Smearing bounds for a quantum plasma of two species

Point charges Z fill space on a rigid background of charge density −3/(4πr_s³), with Coulomb forces, in Hartree units. We bound the ground-state energy per particle, ε, at r_s = 0.04, 0.4, 3 and 8.

Species | Fixed share | Z | Mass | Statistics
A | 0.5 | 1 | 1 | Fermi, two flavours
B | 0.5 | 4 | 5 | Bose

Bounds are rounded outwards (lower ones down, upper ones up) unless marked ≈ or "about", and each species' trial energy is rounded up. Gaps come from the printed numbers.

Following Lieb and Narnhofer, smear each charge over a radius R, with a share Q(y) of it within yR. By Newton's theorem that lowers the repulsion, and with the self-energies Z²α/R added the electrostatic energy is positive. Here α = (1 + ∫₀¹Q²/y² dy)/2. The background costs ZβR²/(2r_s³) more, with β = ∫₀¹y² dQ. The best R = r_s∛(Zα/β) bounds the potential energy by −cZ^(5/3)/r_s, where c = (3/2)∛(α²β).

(a) The density ∝ y³(1 + 5y) has Q = (7/37)y⁶ + (30/37)y⁷, so Q²/y² = (49/1369)y¹⁰ + (420/1369)y¹¹ + (900/1369)y¹². Then 2α = 1 + 49/15059 + 35/1369 + 900/17797 = 211309/195767, and β = 21/148 + 70/111 = 343/444. So ∛(α/β) = 0.8873 and c ≤ 0.9124.

(b) The density ∝ (1 + 4y) has Q = (1/4)y³ + (3/4)y⁴, so Q²/y² = (1/16)y⁴ + (3/8)y⁵ + (9/16)y⁶. Then 2α = 1 + 1/80 + 1/16 + 9/112 = 647/560, and β = 3/20 + 1/2 = 13/20. So ∛(α/β) = 0.9614 and c ≤ 0.9013.

(c) The density ∝ (1 + 2y²)(1 − y³)/y has Q = (35/36)y² + (35/36)y⁴ − (7/18)y⁵ − (5/9)y⁷, so Q²/y² = (1225/1296)y² + (1225/648)y⁴ − (245/324)y⁵ + (1225/1296)y⁶ − (595/324)y⁷ + (49/324)y⁸ − (175/162)y⁹ + (35/81)y¹⁰ + (25/81)y¹². Then 2α = 1 + 1225/3888 + 245/648 − 245/1944 + 175/1296 − 595/2592 + 49/2916 − 35/324 + 35/891 + 25/1053 = 4818415/3335904, and β = 35/72 + 35/54 − 5/18 − 35/81 = 275/648. So ∛(α/β) = 1.194 and c ≤ 0.9074.

The uniform ball has α = β = 3/5 and c = 9/10, the best of these. Here ⟨Z^(5/3)⟩ = 0.5 + 0.5 × 10.079 = 5.5395, which one radius for all would raise to ∛(⟨Z²⟩²⟨Z⟩) = ∛(8.5² × 2.5) = 5.6527. Ideal Fermi seas bound the kinetic energy by (0.5 × 0.37789)/r_s² ≈ 0.18895/r_s². From above, fermions take the best of a Fermi sea, a polarized one and a polarized determinant of Gaussians on a bcc lattice while bosons take a Bogoliubov state or a bcc crystal of Gaussians. The species are either mixed but independent, or apart in neutral domains, and the table has each one's energy per particle.

r_s | 0.04 | 0.4 | 3 | 8
ε ≥, uniform balls of one radius | −9.1 | −11.54 | −1.675 | −0.6330
ε ≥, (a) | −8.3 | −11.46 | −1.664 | −0.6289
ε ≥, (b) | −6.8 | −11.31 | −1.644 | −0.6212
ε ≥, (c) | −7.6 | −11.39 | −1.655 | −0.6254
ε ≥, uniform balls with R ∝ ∛Z | −6.6 | −11.29 | −1.641 | −0.6203
A mixed | 229.5 (sea) | 1.70 (sea) | −0.047 (sea) | −0.0359 (crystal)
B mixed | −78.5 (Bogoliubov) | −16.19 (crystal) | −2.563 (crystal) | −0.9947 (crystal)
ε ≤, mixed | 75.5 | −7.24 | −1.305 | −0.5153
A apart | 679.2 (sea) | 5.77 (sea) | −0.029 (sea) | −0.0457 (crystal)
B apart | −84.3 (Bogoliubov) | −17.25 (crystal) | −2.751 (crystal) | −1.0695 (crystal)
ε ≤, apart | 297.5 | −5.74 | −1.390 | −0.5576
best gap/(0.9⟨Z^(5/3)⟩/r_s) | 66% | 32% | 15% | 10%

With each species in its own neutral domain, the kinetic bound becomes about 0.55248/r_s², so ε ≥ 220.6 at r_s = 0.04. That exceeds the upper bound, so there they don't separate in that way.